Bounds from closed walks for the attractive Hubbard model on a two-dimensional net with hexagons, 8-rings and four sites per cell at n = 1

Spin-½ electrons move on an infinite two-dimensional lattice with sites A, B, C and D in each cell. Each cell's bonds, with the far end's cell offset in brackets, are of four types:
  α: A–C, C–D(1,0)
  β: B–C
  γ: B–D, B–A(1,0)
  δ: C–C(1,1)
Coordination numbers are 2 for A and D, 3 for B, and 5 for C.

  H = −Σ_bonds t T_ij + Σ_sites U d_i,

with T_ij = Σ_σ (c†_iσ c_jσ + h.c.), n_i = n_i↑ + n_i↓ and d_i = n_i↑ n_i↓. Here t = 1 and U = −8. There is n = 1 electron per site, and e is the ground-state energy per site. What do closed walks prove about e and ⟨d⟩?

Bounds are rounded outwards (lower ones down, upper ones up). Gaps come from the printed bounds, as does the percentage after “at least”, which is rounded down.

The Langer–Mattis bound. The lattice is bipartite, so averaging over particle–hole conjugation makes every ⟨n_iσ⟩ = ½. Then b_iσ = (2n_i,−σ − 1)c_iσ has {b, b†} = 1 and ⟨{c, b†}⟩ = 0, so c and b obey Pauli's principle as two orbitals would. Since d = (c†b + b†c)/4 + n_σ/2, H is quadratic in them apart from U/4 per site, and a level ε of the hopping matrix gives the block [[ε, −1], [−1, 0]] for each spin. Filling the negative levels gives
  e ≥ −2 − avg √(ε² + 4),
where avg is the mean over that matrix's spectrum. The Fermi sea in a staggered potential ±Δ, averaged over its sign, has ⟨d_i⟩ = ¼ + m_i², m_i being its staggered shift of ⟨n_i↑⟩. With |U|m² ≥ 2Δm − Δ²/|U|,
  e ≤ −2 + Δ²/8 − avg √(ε² + Δ²).

At wave vector k the levels solve ε⁴ + (2 cos(k₁ + k₂))ε³ − 5ε² + (4 cos k₁ − 4 cos(k₁ + k₂))ε + 2 − 2 cos 2k₁ = 0. Let w count the walks of j steps to each site. Then Σw², averaged over the start, is M_2j = avg ε^2j.
  From A (and likewise D), by j:
    1: 1 on B(−1,0), C. Σw² = 2.
    2: 2 on A; 1 on C(−1,−1), C(−1,0), D(−1,0), B, D(1,0), C(1,1). Σw² = 10.
    3: 6 on C; 4 on B(−1,0); 2 on D; 1 on C(−2,−2), C(−2,−1), C(−2,0), A(−1,−1), B(−1,−1), A(−1,0), D(0,−1), C(0,1), A(1,0), B(1,0), A(1,1), B(1,1), D(2,1), C(2,2). Σw² = 70.
    4: 10 on 3 sites including the start; 9 on C(−1,0), B; 7 on D(1,0); 5 on D(−1,0); 2 on 6 sites; 1 on 20 sites. Σw² = 580.
  From B, by j:
    1: 1 on C, D, A(1,0). Σw² = 3.
    2: 3 on B; 1 on C(−1,−1), C(−1,0), A, C(1,0), D(1,0), C(1,1). Σw² = 15.
    3: 7 on C; 4 on D, A(1,0); 2 on B(−1,0), B(1,0); 1 on C(−2,−2), C(−2,−1), A(−1,−1), B(−1,−1), A(−1,0), C(0,−1), D(0,−1), C(0,1), A(1,1), B(1,1), D(2,0), C(2,1), D(2,1), C(2,2). Σw² = 103.
    4: 15 on B; 11 on C(−1,−1), C(1,1); 9 on 4 sites; 2 on 10 sites; 1 on 18 sites. Σw² = 849.
    5: 55 on C; 24 on D, A(1,0); 20 on B(−1,0), B(1,0); 15 on 8 sites; 13 on 4 sites; 10 on A(−1,0), D(2,0); 3 on C(−2,0), C(2,0); 2 on 12 sites; 1 on 22 sites. Σw² = 7741.
  From C, by j:
    1: 1 on C(−1,−1), A, B, D(1,0), C(1,1). Σw² = 5.
    2: 5 on C; 1 on C(−2,−2), A(−1,−1), B(−1,−1), B(−1,0), D(0,−1), D, A(1,0), B(1,0), A(1,1), B(1,1), D(2,1), C(2,2). Σw² = 37.
    3: 9 on C(−1,−1), C(1,1); 7 on B; 6 on A, D(1,0); 2 on C(−1,0), C(1,0); 1 on 18 sites. Σw² = 309.
    4: 37 on C; 13 on C(−2,−2), C(2,2); 11 on B(−1,−1), B(1,1); 10 on 4 sites; 9 on 4 sites; 4 on 4 sites; 2 on A(−1,0), D(2,0); 1 on 22 sites. Σw² = 2767.
Carried on to j = 6, this gives M_2 = (2 × 2 + 3 + 5)/4 = 3, M_4 = (2 × 10 + 15 + 37)/4 = 18, M_6 = (2 × 70 + 103 + 309)/4 = 138, M_8 = (2 × 580 + 849 + 2767)/4 = 1194, M_10 = 11078 and M_12 = 107583.

In x = ε², the square root has negative even derivatives and positive odd ones. So Gauss's quadrature overestimates its mean, and Radau's, with an extra node at x = 0, underestimates it.
  One Gauss node, at M_2: e ≥ −2 − √(3 + 4) ≥ −4.6458.
  One Radau node, at M_4/M_2 = 6 with weight M_2²/M_4 = 0.5, and Δ = 3.7: −2 + 1.71125 − (0.5) × 3.7 − (0.5)√(6 + 13.69) gives e ≤ −4.3574.
More nodes are zeros of the orthogonal polynomials P_(j+1) = εP_j − a_j P_(j−1), with a_j = 3, 3, 10/3, 43/15, 662/215, 185395/56932. Each sum is of weight × square root, and its bound is certified from unrounded values.
  Gauss, to M_6: 3x² − 28x + 30 = 0 at 1.23479 and 8.09854; 0.74282 × 2.28797 + 0.25718 × 3.47830 ≈ 2.59410, so e ≥ −4.5941.
  Radau, to M_8, Δ = 3.7: 5x² − 61x + 136 = 0 at 2.93614 and 9.26386; 0.31618 × 3.70000 + 0.52702 × 4.07752 + 0.15680 × 4.79102 ≈ 4.07003, so e ≤ −4.3587.
  Gauss, to M_10: 129x³ − 1971x² + 7216x − 3972 = 0 at 0.66648, 4.62619 and 9.98640; 0.55173 × 2.16020 + 0.34407 × 2.93704 + 0.10420 × 3.73984 ≈ 2.59209, so e ≥ −4.5921.
  Radau, to M_12, Δ = 3.7: 3972x³ − 73623x² + 379987x − 474120 = 0 at 1.836379, 6.178236 and 10.520883; 0.234618 × 3.700000 + 0.468161 × 3.940353 + 0.227224 × 4.457380 + 0.069997 × 4.920456 ≈ 4.070047, so e ≤ −4.3587.
Walks of 16, 24 or 32 steps give −4.5920 ≤ e ≤ −4.3587, in <0.1 s. By Radau's rule the lower formula is at most −4.5919.

Anderson's bound instead spreads one cell of H − μN over equivalent terms of an operator h on the sites A00 B00 C00 D00 A10 C11, numbered from 1, and takes its lowest level over all particle numbers. Sites are named by position, so B10 is site B of cell (1,0). The best weights, at μ = −4, round to
  h = −2 T_13 − T_23 − 2(T_24 + T_25)/2 − T_36 − 11.35 d_1 − 4.65(d_4 + d_5)/2 − 8 d_2 − 8.27 d_3 + 0.27 d_6 + 5.67 n_1 + 2.33(n_4 + n_5)/2 + 4 n_2 + 4.13 n_3 − 0.13 n_6.
With 0, 1, 2, … electrons the lowest levels are about 0.00, −0.41, −1.96, −2.00, −2.968, −2.994, −2.990, −2.988, −2.957, −1.99, −1.95, −0.42, 0.00. The proved minimum gives e ≥ [−2.9941 − 4 × 4]/4 ≥ −4.7486. A separate certificate, not shown, has less rounded coefficients, and its own minimum over all particle numbers gives −4.7476.
Below, U varies, and the best bounds' gap is relative to U/2 minus the upper bound.
U | Langer–Mattis | cluster | upper bound | gap
−2 | −2.1073 | −2.4657 | −1.9879 | 12%
−4 | −2.8707 | −3.1486 | −2.6465 | 35%
−8 | −4.5920 | −4.7476 | −4.3587 | 65%
−16 | −8.3463 | −8.4102 | −8.1853 | 87%
−32 | −16.1834 | −16.2096 | −16.0934 | 96%
The cluster is better in no row. At large |U| the two formulas tend to U/2 − 6/|U| and U/2 − 3/|U|.

At U = −8, a matrix-product state of bond dimension 120 on independent strips improves the upper bound to −4.3921, so at least 14% of the gap between the two 32-step bounds lies on the upper side. Thus −4.5920 ≤ e ≤ −4.3921. The lower bound comes from walks of 32 steps, by a separate certificate that is not shown. Since e is concave in U with slope ⟨d⟩, the chord to U = −2 gives ⟨d⟩ ≥ (−2.1073 + 4.3921)/6 ≥ 0.380, and that to U = −32 gives ⟨d⟩ ≤ (−4.3921 + 16.1834)/24 ≤ 0.492. Uncertified, the lower formula's slope is 0.450, and the best trial state has 0.458.